A sum of squares for three coupled anharmonic coordinates

(a) A particle in three dimensions has H = −∇² + V with V = 4x⁴ − xz/4 + 4y² + yz/2 + 4z² (ħ²/2m = 1). E₀ is its lowest energy. Enclose E₀ between a sum of squares and a Gaussian.
(b) As in (a), with V = 4x⁴ − xz/4 + 4y² + 2yz + 4z².
(c) As in (a), with V = 4x⁴ − xz/4 + 4y² + 4yz + 4z².

Bounds are rounded outwards (lower ones down, upper ones up). Gaps and percentages come from the rounded numbers as printed.

(a) For any real vector field W, H = ΣAᵢ†Aᵢ + U with Aᵢ = ∂ᵢ + Wᵢ and U = V + div W − |W|². So E₀ ≥ min U.

W = (11x/6, 11y/6, 11z/6) has div W = 11/2 and |W|² = 121x²/36 + 121y²/36 + 121z²/36, so
  U = 4x⁴ − 121x²/36 − xz/4 + 23y²/36 + yz/2 + 23z²/36 + 11/2
    = 4(x² − 127/288)² + (1/6)(x − 3z/4)² + (23/36)(y + 9z/23)² + 2963z²/6624 + 97919/20736
and E₀ ≥ 97919/20736 > 4.72.

W = (7x/4, 15y/8, 15z/8) has div W = 11/2 and |W|² = 49x²/16 + 225y²/64 + 225z²/64, so
  U = 4x⁴ − 49x²/16 − xz/4 + 31y²/64 + yz/2 + 31z²/64 + 11/2
    = 4(x² − 25/64)² + (1/16)(x − 2z)² + (31/64)(y + 16z/31)² + 209z²/1984 + 5007/1024
and E₀ ≥ 5007/1024 > 4.88.

Upper bound. Let ψ² be Gaussian with covariance C = [[α, κ, λ], [κ, β, ν], [λ, ν, δ]] and mean 0, so that its kinetic energy is tr C⁻¹/4. Here ⟨V⟩ = 12α² − λ/4 + 4β + ν/2 + 4δ. With α = 1/4, β = 1/4, δ = 1/4, κ = 0, λ = 0 and ν = 0, E₀ ≤ (1 + 1 + 1) + (3/4 + 1 + 1) = 23/4 = 5.75.

So 4.88 ≤ E₀ ≤ 5.75, a gap of 15% of the zero-point energy. Numerically (uncertified) E₀ ≈ 5.681. On the same scale the lower bounds 4.72 and 4.88 miss it by 17% and 14%, and the upper by 1.2%.

(b) W = (5x/3, 5y/3, 5z/3) has div W = 5 and |W|² = 25x²/9 + 25y²/9 + 25z²/9, so
  U = 4x⁴ − 25x²/9 − xz/4 + 11y²/9 + 2yz + 11z²/9 + 5
    = 4(x² − 16/45)² + (1/15)(x − 15z/8)² + (11/9)(y + 9z/11)² + 1075z²/6336 + 9101/2025
and E₀ ≥ 9101/2025 > 4.49.

Upper bound. Here ⟨V⟩ = 12α² − λ/4 + 4β + 2ν + 4δ. With α = 1/4, β = 1/4, δ = 1/4, κ = 0, λ = 1/200 and ν = −1/40, E₀ ≤ (2475/2474 + 2499/2474 + 1250/1237) + (3/4 − 1/800 + 1 − 1/20 + 1) < 5.72.

So 4.49 ≤ E₀ ≤ 5.72, a gap of 22% of the zero-point energy. Numerically (uncertified) E₀ ≈ 5.651. On the same scale the lower bound misses it by 21%, and the upper by 1.2%.

(c) W = (4x/3, 4y/3, 4z/3) has div W = 4 and |W|² = 16x²/9 + 16y²/9 + 16z²/9, so
  U = 4x⁴ − 16x²/9 − xz/4 + 20y²/9 + 4yz + 20z²/9 + 4
    = 4(x² − 19/72)² + (1/3)(x − 3z/8)² + (20/9)(y + 9z/10)² + 1081z²/2880 + 4823/1296
and E₀ ≥ 4823/1296 > 3.721.

W = (7x/4, 7y/4 + z/2, y/2 + 7z/4) has div W = 21/4 and |W|² = 49x²/16 + 53y²/16 + 7yz/2 + 53z²/16, so
  U = 4x⁴ − 49x²/16 − xz/4 + 11y²/16 + yz/2 + 11z²/16 + 21/4
    = 4(x² − 31/80)² + (3/80)(x − 10z/3)² + (11/16)(y + 4z/11)² + 95z²/528 + 7439/1600
and E₀ ≥ 7439/1600 > 4.649.

Upper bound. Here ⟨V⟩ = 12α² − λ/4 + 4β + 4ν + 4δ. With α = 1/5, β = 3/10, δ = 3/10, κ = 0, λ = 1/250 and ν = −2/25, E₀ ≤ (26125/20894 + 18745/20894 + 9375/10447) + (12/25 − 1/1000 + 6/5 − 8/25 + 6/5) < 5.604.

So 4.649 ≤ E₀ ≤ 5.604, a gap of 17% of the zero-point energy. Numerically (uncertified) E₀ ≈ 5.5464. On the same scale the lower bounds 3.721 and 4.649 miss it by 33% and 16%, and the upper by 1.0%.